Temple and Lehmann bounds for a charge with two screening lengths in the s wave

In the continuum in three dimensions, H = −½∇² + V(r) in atomic units, with V(r) = −(12e^(−r) + 10e^(−10r))/r. Bound the lowest level E with ℓ = 0, using N-term polynomials in r times r e^(−20r) or in r² times r e^(−125r²) as reduced radial functions. Errors are relative to the binding energy.

Bounds are rounded outwards (lower ones down, upper ones up), and Temple's parameter ρ is rounded down. Errors and the gap come from the printed numbers; errors marked "under" are worst cases, rounded up.

Temple's bound, E ≥ ⟨H⟩ − σ²/(ρ − ⟨H⟩) with σ² = ⟨H²⟩ − ⟨H⟩², follows from (H − E)(H − ρ) ≥ 0. It needs a ρ above ⟨H⟩ and no higher than the rest of this sector's spectrum. Interval arithmetic shows V ≥ 59.93 − 0.1782375/sinh²(3.5r) − 71.4 coth(3.5r). That Eckart potential, a constant plus ½[s(s − 1)α²/sinh²(αr) − bα coth(αr)] with α = 3.5, s = 0.97 and b = 40.8, adds ½[−b²/(2n + 2s)² − α²(n + s)²] to that constant for n nodes. It therefore has its second level at 59.93 + ½[−(40.8/3.94)² − 6.895²] ≈ −17.5, so take ρ = −18. For reference, node counting gives −157.011418 < E < −157.011416. The tables give the N-term Ritz upper bound, that state's variance and Temple bound, and Lehmann's lower bound. Brackets give errors from the middle of the node count's interval.

For u = r e^(−20r), Hu/u = 20/r − 200 − 12e^(−r)/r − 10e^(−10r)/r. ⟨1/r⟩ = 20, ⟨e^(−r)/r⟩ = 32000/1681 ≈ 19.036288 and ⟨e^(−10r)/r⟩ = 64/5 = 12.8, so ⟨H⟩ ≈ −156.43546. The square is 400/r² − 8000/r + 40000 − 480e^(−r)/r² + 4800e^(−r)/r + 144e^(−2r)/r² − 400e^(−10r)/r² + 4000e^(−10r)/r + 240e^(−11r)/r² + 100e^(−20r)/r², so ⟨H²⟩ ≈ 320000.00 − 160000.00 + 40000.00 − 374634.15 + 91374.18 + 109714.29 − 256000.00 + 51200.00 + 150588.24 + 53333.33 ≈ 25575.89 and σ² ≈ 1103.84. Temple subtracts 1103.84/138.435 ≈ 7.974.
With u normalized and ru added, the matrices of 1, H and H² are S ≈ [[1, 0.075], [0.075, 0.0075]], H ≈ [[−156.435, −11.2632], [−11.2632, −0.622556]] and G ≈ [[25575.9, 2338.85], [2338.85, 430.653]]. From the unrounded entries, Ritz's equation is λ² + 56.71603λ − 15717.20 ≈ 0. Lehmann's bound, the best Temple bound in the span, is the root below ρ of det(G − ρH − λ(H − ρS)), here λ² − 871.1772λ − 161931.0 ≈ 0.
N | Ritz | its σ² | its Temple bound | Lehmann
1 | −156.43 (0.37%) | 1104 | −164.5 (4.8%) | −164.5 (4.8%)
2 | −156.89 (0.077%) | 308 | −159.2 (1.4%) | −157.43 (0.27%)
3 | −157.0057 (0.0036%) | 24.5 | −157.19 (0.11%) | −157.033 (0.014%)
4 | −157.01098 (0.00028%) | 2.51 | −157.030 (0.012%) | −157.0131 (0.0011%)
6 | −157.0114139 (under 3×10⁻⁶%) | 0.0281 | −157.01162 (0.00013%) | −157.011433 (0.000010%)
At N = 6 (70 ms), the Ritz state's innermost 1% of probability carries 87% of σ², and its outermost 1% carries 1%. The node count's ρ = −16 would take Lehmann's bound to −157.011430 (8.3×10⁻⁶%).

For u = r e^(−125r²), Hu/u = 375 − 31250r² − 12e^(−r)/r − 10e^(−10r)/r. ⟨r²⟩ = 3/500 = 0.006, ⟨e^(−r)/r⟩ ≈ 16.8759 and ⟨e^(−10r)/r⟩ ≈ 10.6055, so ⟨H⟩ ≈ −121.066. The square is 140625 − 23437500r² + 976562500r⁴ − 9000e^(−r)/r + 750000r e^(−r) + 144e^(−2r)/r² − 7500e^(−10r)/r + 625000r e^(−10r) + 240e^(−11r)/r² + 100e^(−20r)/r², so ⟨H²⟩ ≈ 140625 − 140625 + 58594 − 151884 + 49231 + 67137 − 79541 + 20120 + 84344 + 27680 ≈ 75681 and σ² ≈ 61024. Temple subtracts 61024/103.07 ≈ 592.1.
Adding r²u gives S ≈ [[1, 0.006], [0.006, 0.00006]], H ≈ [[−121.066, −0.734613], [−0.734613, −0.000010918]] and G ≈ [[75681.2, 206.466], [206.466, 2.93762]]. From the unrounded entries, Ritz's equation is λ² − 64.1867λ − 22430.6 ≈ 0. Lehmann's is λ² + 35.8148λ − 355117 ≈ 0.
N | Ritz | its σ² | its Temple bound | Lehmann
1 | −121 (23%) | 61000 | −714 (355%) | −714 (355%)
2 | −121.07 (23%) | 60470 | −708 (351%) | −615 (292%)
3 | −141 (10%) | 58200 | −615 (292%) | −445 (183%)
4 | −141.7 (9.8%) | 60890 | −634 (304%) | −421 (168%)
6 | −147.6 (6.0%) | 61300 | −621 (296%) | −354 (125%)
8 | −150.3 (4.3%) | 60900 | −611 (289%) | −316 (101%)
At N = 8 (1.3 s), the Ritz state's innermost 1% of probability carries 82% of σ², and its outermost 1% carries 1%.

With ρ = −18, the tables give at best −157.011433 ≤ E ≤ −157.0114139, a gap of 0.000012%.